Lower bounds from smaller clusters, for charges (−1, −3, +3, +1) of masses (5, 5, 1, 1)

Four point charges move in continuous three-dimensional space, with H = Σ pᵢ²/2mᵢ + Σᵢ<ⱼ qᵢqⱼ/rᵢⱼ and ħ = 1. Particles 1 to 4 have charges −1, −3, +3, +1 and masses 5, 5, 1, 1. E is the bottom of the spectrum, at zero total momentum. Labels such as 13 name groups of particles. Bound E by splitting H.

Bounds are rounded outwards (lower ones down, upper ones up). Gaps, and percentages of them, come from the printed numbers.

If H is split into pieces, E is at least the sum of their ground energies. An attraction −g/r with kinetic energy νk²/2, where the momentum k is conjugate to the separation, has the ground energy −g²/(2ν). An isolated pair has ν = 1/mᵢ + 1/mⱼ:
attracting pairs | g | ν | energy alone
13 | 3 | 1.2 | −3.75
14 | 1 | 1.2 | −5/12
23 | 9 | 1.2 | −33.75
24 | 3 | 1.2 | −3.75

Drop the repulsions (12, 34) and divide each particle's kinetic energy equally among its attractions. Rounded down, the pairs get ν₁₃ = ν₁₄ = ν₂₃ = ν₂₄ = 0.6, so E ≥ −½[2 × 9/0.6 + 1/0.6 + 81/0.6] ≥ −83.34. Better, particle 1 gives all to 13; 2 gives all to 23; 3 gives 0.15 to 13 and 0.85 to 23; 4 gives 0.25 to 14 and 0.75 to 24. Then ν₁₃ = 0.35; ν₁₄ = 0.25; ν₂₃ = 1.05; ν₂₄ = 0.75, and E ≥ −½[9/0.35 + 1/0.25 + 81/1.05 + 9/0.75] ≥ −59.43.

At zero total momentum p₁ can be eliminated, and any combination Σcₙpₙ with cⱼ − cᵢ = 1 (and c₁ = 0) is conjugate to the separation of i and j. A semidefinite program picks
k₁₃ = 0.697p₂ + p₃ + 0.49p₄, ν₁₃ = 0.587
k₁₄ = 0.195p₂ + 0.18p₃ + p₄, ν₁₄ = 0.323
k₂₃ = −0.279p₂ + 0.721p₃ − 0.095p₄, ν₂₃ = 1.143
k₂₄ = −0.115p₂ − 0.084p₃ + 0.885p₄, ν₂₄ = 0.924
To three decimals, Σνk² is 0.399p₂² + 1.198p₃² + 1.198p₄² + 0.399p₂·p₃ + 0.399p₂·p₄ + 0.398p₃·p₄, and twice the kinetic energy is 0.4p₂² + 1.2p₃² + 1.2p₄² + 0.4p₂·p₃ + 0.4p₂·p₄ + 0.4p₃·p₄. Unrounded, the latter minus the former is positive semidefinite. So E ≥ −½[9/0.587 + 1/0.323 + 81/1.143 + 9/0.924] ≥ −49.52.

A triple can also keep part of a repulsion. Each takes a positive part of the kinetic form, which fixes its three ν (rounded here, with their shares of the isolated values; the rest of each is spent in triples that lack that pair). Its energy is at least inf (hφ)/φ for its Hamiltonian h and any φ > 0 (Barta). Here log φ is a polynomial of 255 terms in compactified distances, and Bernstein expansions verify the infimum. With optimized shares:
134: potential −0.9/r₁₄, with ν₁₃ = 0.054 (4.5%), ν₁₄ = 1.060 (88%), ν₃₄ = 0.636 (32%). With one attraction only, the hydrogenic formula in the unrounded ν puts it above −0.382.
234: potential −4.05/r₂₃ − 3/r₂₄ + 3/r₃₄, with ν₂₃ = 0.5396 (45%), ν₂₄ = 0.4447 (37%), ν₃₄ = 0.5185 (26%). Its pair 23 alone would have −15.20, and the triple is above −15.325.
123: potential −3/r₁₃ − 4.95/r₂₃ + 3/r₁₂, with ν₁₃ = 0.7438 (62%), ν₂₃ = 0.6604 (55%), ν₁₂ = 0.0575 (14%). Its pair 23 alone would have −18.55, and the triple is above −18.609.
124: potential −0.1/r₁₄, with ν₁₄ = 0.1178 (9.8%), ν₂₄ = 0.0706 (5.9%), ν₁₂ = 0.0060 (1.5%). With one attraction only, the hydrogenic formula in the unrounded ν puts it above −0.0425.
So E ≥ −0.382 − 15.325 − 18.609 − 0.0425 ≥ −34.36.

From above, the separately calculated fragments 14 + 23 give E ≤ −34.16, which 200 correlated Gaussians don't improve. Relative to that energy:
pieces | E ≥ | gap | seconds
pairs, equal shares | −83.34 | 144% | –
pairs, tuned shares | −59.43 | 74% | –
pairs, mixed momenta | −49.52 | 45% | 0.03
triples | −34.36 | 0.59% | 33
Thus −34.36 ≤ E ≤ −34.16, from the row for triples. Triples close 99% of the gap that pairs leave.

The rest is uncertified. The triples' own trial energies add up to −34.18, so up to about 90% of their gap comes from bounding them, and the rest from the splitting. With the repulsions dropped, the best triples would give about −48.4. The last column is the loss, relative to |E|, of the best splitting without that triple and its copies.
triple | loss without it
134 | under 0.5%
234 | 11%
123 | 25%
124 | under 0.5%